Three different atoms in a one-dimensional trap

Atoms A, B and C of masses 1, 6 and 1 move on a continuous line, each in a harmonic trap with ħ = ω = 1. Pairs repel by gδ(x − x′), with g(AB) = 5, g(AC) = 10 and g(BC) = 10. E is the lowest level of odd parity of the internal motion, without the centre of mass's ½.

Bounds are rounded outwards (lower ones down, upper ones up). Gaps come from the printed numbers.

In mass-scaled coordinates this is a plane oscillator, where a pair of reduced mass μ makes a δ line of strength γ = g√μ: 5√(6/7) = 4.6291 for AB, 10√(1/2) = 7.0711 for AC and 10√(6/7) = 9.2582 for BC. Each ordering fills a wedge of angle φ, with cos²φ = (6/7) × (1/2)/1² = 3/7 (49.11°) for BAC, cos²φ = (6/7) × (6/7)/6² = 1/49 (81.79°) for ABC and cos²φ = (1/2) × (6/7)/1² = 3/7 (49.11°) for ACB. Free levels are 2, 2, 4, 4, 4, 4, 6, 6, …, and hard cores on all three pairs give 1 + 180°/81.79° in ABC, so 2 ≤ E ≤ 3.201.

In the free states with (1, 0) and (0, 1) quanta along and across AB, √π V = 4.6291 × [[1, 0], [0, 0]] + 7.0711 × [[3/7, 0.4949], [0.4949, 4/7]] + 9.2582 × [[1/49, −0.1414], [−0.1414, 48/49]] ≈ [[7.849, 2.190], [2.190, 13.110]], with eigenvalues 7.057 and 13.902, so first order estimates 2 + 7.057/√π = 5.981, beyond even the hard-core value.

Weinstein weakens each line by letting it act on only n Hermite modes. With G their free resolvent, each negative eigenvalue of 1/γ + G(ε) is a level lifted above ε. Take ε = 2.99 and the mode x exp(−x²/2), which leaves 1.49 for the motion across. On one line G = Γ(−0.495)/2Γ(0.005) = −0.0089. Between lines whose directions differ by θ, √π G = Σⱼ C(2j, j) 4⁻ʲ cos²ʲ⁻¹θ (cos²θ − 2j sin²θ)/(2j + 2 − ε):
AB and AC, θ = 49.11°: √(3/7) × [−1/0.99 − (5/14)/1.01 − (117/392)/3.01 − (135/784)/5.01 − 0.0892/7.01 + …], so the whole series gives G = −0.5607
AB and BC, θ = 81.79°: √(1/49) × [−1/0.99 − (95/98)/1.01 − (573/19208)/3.01 − 0.000762/5.01 − 1.82×10⁻⁵/7.01 + …], so G = −0.1596
AC and BC, θ = 180° − 49.11°: −√(3/7) × [−1/0.99 − (5/14)/1.01 − (117/392)/3.01 − (135/784)/5.01 − 0.0892/7.01 + …], so G = 0.5607.
On AB, AC and BC, 1/γ + G = [[0.2160 − 0.0089, −0.5607, −0.1596], [−0.5607, 0.1414 − 0.0089, 0.5607], [−0.1596, 0.5607, 0.1080 − 0.0089]], with eigenvalues −0.578, −0.0058 and 1.02. Of two free levels under 2.99, none can stay, so E ≥ 2.99. At 3.04, [[0.251, −0.550, −0.160], [−0.550, 0.176, 0.550], [−0.160, 0.550, 0.143]] lifts one of two, too few.

Rayleigh–Ritz with polynomials in each wedge's polar coordinates gives upper bounds. Gaps are relative to the shift from 2, about 1.00.
n | trial functions | lower | upper | gap | time
1 | hard cores | 2.99 | 3.21 | 22% | 0.13 s
2 | 18 | 3.0013 | 3.0098 | 0.85% | 0.14 s
4 | 60 | 3.00184 | 3.00195 | 0.011% | 0.16 s
8 | 126 | 3.001918 | 3.001936 | 0.0018% | 0.24 s
16 | 270 | 3.0019318 | 3.0019352 | 0.00034% | 0.50 s
32 | 432 | 3.00193448 | 3.00193517 | 6.9×10⁻⁵% | 1.2 s
So 3.00193448 ≤ E ≤ 3.00193517. Eight modes give 2.302 without AB (whose trial ⟨V⟩ is 0.124), 2.680 without AC (whose trial ⟨V⟩ is 0.001) and 2.279 without BC (whose trial ⟨V⟩ is 0.061).

The same methods enclose the other low levels of this symmetry.
level | free | bounds (lower at n = 8) | all cores hard
second | 2 | [4.121119, 4.121184] | 1 + 180°/49.11° ≈ 4.665 in BAC
third | 4 | [4.497109, 4.497113] | 1 + 180°/49.11° ≈ 4.665 in ACB
fourth | 4 | [4.962618, 4.962679] | 3 + 180°/81.79° ≈ 5.201 in ABC
fifth | 4 | [5.194974, 5.194976] | 1 + 360°/81.79° ≈ 5.402 in ABC
sixth | 4 | [6.04136, 6.04172] | 3 + 180°/49.11° ≈ 6.665 in BAC

Scaling all couplings:
g(AB), g(AC), g(BC) | lower at n = 16 | upper
0.5, 1, 1 | 2.3214236 | 2.3214239
2.5, 5, 5 | 2.8347855 | 2.8347878
10, 20, 20 | 3.0988142 | 3.0988183
50, 100, 100 | 3.1802526 | 3.1802577